Eight impenetrable particles of unequal masses

Point particles of masses 2, 1, 1, 1, 2, 2, 4 and 4 keep that order in a hard box of length 1. H = −Σ(1/mᵢ)∂ᵢ², and ψ vanishes at every contact, so this is a billiard in an 8-simplex. Bound its ground energy E, in units of π².

Bounds are rounded outwards (lower ones down, upper ones up). Percentages come from the printed bounds.

Equal masses m are free fermions with E = 204/m, and adding mass lowers E, so 51 ≤ E ≤ 204.

Let s₀, …, s₈ be the gaps. Their product φ is positive, and its local energy Hφ/φ, whose minimum is a lower bound (Barta), is 1/(s₀s₁) + 2/(s₁s₂) + 2/(s₂s₃) + 2/(s₃s₄) + 1/(s₄s₅) + 1/(s₅s₆) + 1/(2s₆s₇) + 1/(2s₇s₈). Apply AM–GM with the weights (7, 7, 7, 8, 5, 7, 4, 6)/51. The resulting monomial is least at s = (7, 14, 14, 15, 13, 12, 11, 10, 6)/102, so π²E ≥ 8×51³/(6⁶·7²¹·8⁸·10¹⁵·11¹¹·12¹²·13¹³·14⁴²·15¹⁵·16⁴·24⁶)^(1/51), or E ≥ 70.32.

Dropping the kinetic energy of every (k + 1)-th particle turns it into a wall that may stand anywhere. A block between walls costs e/length², and by Hölder the blocks together cost at least (Σ∛e)³. Unequal blocks are triangles and tetrahedra, certified by finite elements. Their e and all cube roots are rounded down.

k | frozen particles | blocks' masses and e | cost
1 | 1, 3, 5, 7 | (1) 1; (1) 1; (2) 1/2; (4) 1/4 | (1 + 1 + 0.793 + 0.629)³ ≥ 40.07
1 | 2, 4, 6, 8 | (2) 1/2; (1) 1; (2) 1/2; (4) 1/4 | (0.793 + 1 + 0.793 + 0.629)³ ≥ 33.23
2 | 1, 4, 7 | (1, 1) 5; (2, 2) 5/2; (4) 1/4 | (1.709 + 1.357 + 0.629)³ ≥ 50.44
2 | 2, 5, 8 | (2) 1/2; (1, 1) 5; (2, 4) 1.821 | (0.793 + 1.709 + 1.221)³ ≥ 51.60
2 | 3, 6 | (2, 1) 3.643; (1, 2) 3.643; (4, 4) 5/4 | (1.538 + 1.538 + 1.077)³ ≥ 71.62
3 | 1, 5 | (1, 1, 1) 14; (2, 4, 4) 4.581 | (2.410 + 1.660)³ ≥ 67.41
3 | 2, 6 | (2) 1/2; (1, 1, 2) 11.25; (4, 4) 5/4 | (0.793 + 2.240 + 1.077)³ ≥ 69.42
3 | 3, 7 | (2, 1) 3.643; (1, 2, 2) 9.163; (4) 1/4 | (1.538 + 2.092 + 0.629)³ ≥ 77.25
3 | 4, 8 | (2, 1, 1) 11.25; (2, 2, 4) 5.629 | (2.240 + 1.778)³ ≥ 64.86

Each particle moves in k of its k + 1 rows, so E ≥ 40.07 + 33.23 ≥ 73.30, E ≥ (50.44 + 51.60 + 71.62)/2 ≥ 86.83 and E ≥ (67.41 + 69.42 + 77.25 + 64.86)/3 ≥ 92.98. From above, try Πsᵃ, with a power a for each gap.

gap | adjacent Σ1/m | a | Σ(1/m)/(2a − 1) | mean s
s₀ | 1/2 | 5/4 | 1/3 | 3.5/37 = 0.095
s₁ | 1/2 + 1 = 3/2 | 7/4 | 3/5 | 4.5/37 = 0.122
s₂ | 1 + 1 = 2 | 2 | 2/3 | 5/37 = 0.135
s₃ | 1 + 1 = 2 | 2 | 2/3 | 5/37 = 0.135
s₄ | 1 + 1/2 = 3/2 | 7/4 | 3/5 | 4.5/37 = 0.122
s₅ | 1/2 + 1/2 = 1 | 3/2 | 1/2 | 4/37 = 0.108
s₆ | 1/2 + 1/4 = 3/4 | 3/2 | 3/8 | 4/37 = 0.108
s₇ | 1/4 + 1/4 = 1/2 | 5/4 | 1/3 | 3.5/37 = 0.095
s₈ | 1/4 | 1 | 1/4 | 3/37 = 0.081

With Σ(2a + 1) = 37 and the fourth column's sum, Dirichlet's integral gives π²E ≤ 36×35×(173/40)/4. A polynomial factor improves on it:

degree | terms | E ≤ | excess over 92.98 | time
0 | 1 | 138.1 | 49% | 6 ms
1 | 9 | 135.9 | 46% | 7 ms
2 | 45 | 127.5 | 37% | 10 ms
3 | 165 | 123.8 | 33% | 50 ms

So 92.98 ≤ E ≤ 123.8, where the lower bound is that of k = 3. The last trial state has the mean gaps (0.089, 0.128, 0.142, 0.142, 0.128, 0.111, 0.101, 0.088, 0.071).